A one-dimensional cluster A₄B with contact forces

The real line holds four bosons A of mass 1 and one particle B of mass 9. H = Σpᵢ²/2mᵢ + Σgᵢⱼδ(xᵢ − xⱼ) over ten pairs (ħ = 1), where g(AA) = 1 and g(AB) = −2. Is A₄B stable, and where is the bottom E of its spectrum?

Decimal bounds are rounded outwards (lower ones down, upper ones up). Percentages come from the printed bounds.

A pair of reduced mass μ has the cusp exp(−κ|x|), with κ = −μg: κ(AA) = −1 × 1/2 = −1/2 and κ(AB) = 2 × 9/10 = 9/5. So AB is bound at −½ × 9/5 × 2 = −9/5.

Hall–Post: the internal kinetic energy is the sum of the pairs' relative ones with weights (mᵢ + mⱼ)/13, and each weight divides that pair's energy. Dropping the AA repulsion leaves E ≥ −4 × (9/5)/(10/13) = −234/25 = −9.3600.

Barta: E is at least the least Hψ/ψ of any positive ψ. The product ψ of the ten cusps cancels every δ, and decays in each gap at the rate a = Σκ of the pairs spanning it. With vᵢ = −∂ᵢ ln ψ/mᵢ, the three orderings up to reflection have
ordering | a | v | Hψ/ψ = −Σ½mv² | probability
AAAAB | 3/10, 8/5, 39/10, 36/5 | −3/10, −13/10, −23/10, −33/10, 4/5 | −9/200 − 169/200 − 529/200 − 1089/200 − 72/25 = −593/50 | 4/217
AAABA | 3/10, 8/5, 39/10, 3/10 | −3/10, −13/10, −23/10, 2/5, 3/10 | −9/200 − 169/200 − 529/200 − 18/25 − 9/200 = −43/10 | 96/217
AABAA | 3/10, 8/5, 8/5, 3/10 | −3/10, −13/10, 0, 13/10, 3/10 | −9/200 − 169/200 − 169/200 − 9/200 = −89/50 | 117/217
The least value, in AAAAB, proves E ≥ −593/50 = −11.8600. The probabilities go as 1/Πa, halved for AABAA with no separate mirror image, and averaging gives E ≤ −191/62 ≤ −3.0806.

The v need not be a gradient. Squaring ∂ᵢ + mᵢvᵢ proves E ≥ −max Σ½mv² whenever the separation speeds of two neighbours, before and after their exchange, add up to at least −2g: −2 for AA and 4 for AB. The optimum rounds to this, with v reversed and negated in mirror images.
ordering | v | Σ½mv²
AAAAB | 0, −0.21, −1.21, −2.21, 0.4 | 3.91615
AAABA | −0.02, −1.02, −2.02, 0.17, 1.56 | 3.90745
AABAA | −0.81, −1.81, 0, 1.81, 0.81 | 3.9322
In AAABA, for instance, AA has 2 × (−1) = −2, AB has 2.19 + 1.81 = 4 with AABAA and BA has 1.39 + 2.61 = 4 with AAAAB. Hence E ≥ −3.9322.

For an upper bound, let the rate in a gap depend freely on the two groups that it separates: a = 0.67 for A–A₃B, 6.1 for B–A₄, 2.1 for A₂–A₂B and 3.9 for AB–A₃.
ordering | probability | v | Σ½mv² | contacts Σga
AAAAB | 0.0539 | −0.67, −1.43, −1.8, −2.2, 61/90 | 7.354 | 0.67 + 2.1 + 3.9 − 12.2 = −5.53
AAABA | 0.4906 | −0.67, −1.43, −1.8, 323/900, 0.67 | 3.671 | 0.67 + 2.1 − 7.8 − 1.34 = −6.37
AABAA | 0.4555 | −0.67, −1.43, 0, 1.43, 0.67 | 2.494 | 0.67 − 4.2 − 4.2 + 0.67 = −7.06
The unrounded entries give E ≤ −3.3058, and sums of 3, 8 and 24 such functions, with identical particles told apart and then symmetrized, give −3.3953, −3.4495 and −3.4709 (9.3 s).

Against E ≤ −3.4709, relative gaps are 170% for Hall–Post, 242% for Barta and 13% for the unrounded v, whose bound is −3.9165 (6 ms). Dropping the AA repulsion lowers that to −7.250.

The same bound on the fragments gives thresholds of at least −3.5313 for A + A₃B, at least −2.8959 for A₂ + A₂B, −9/5 for AB + A₃ and 0 for B + A₄. The upper bound is not below the value for A + A₃B, so stability is left open.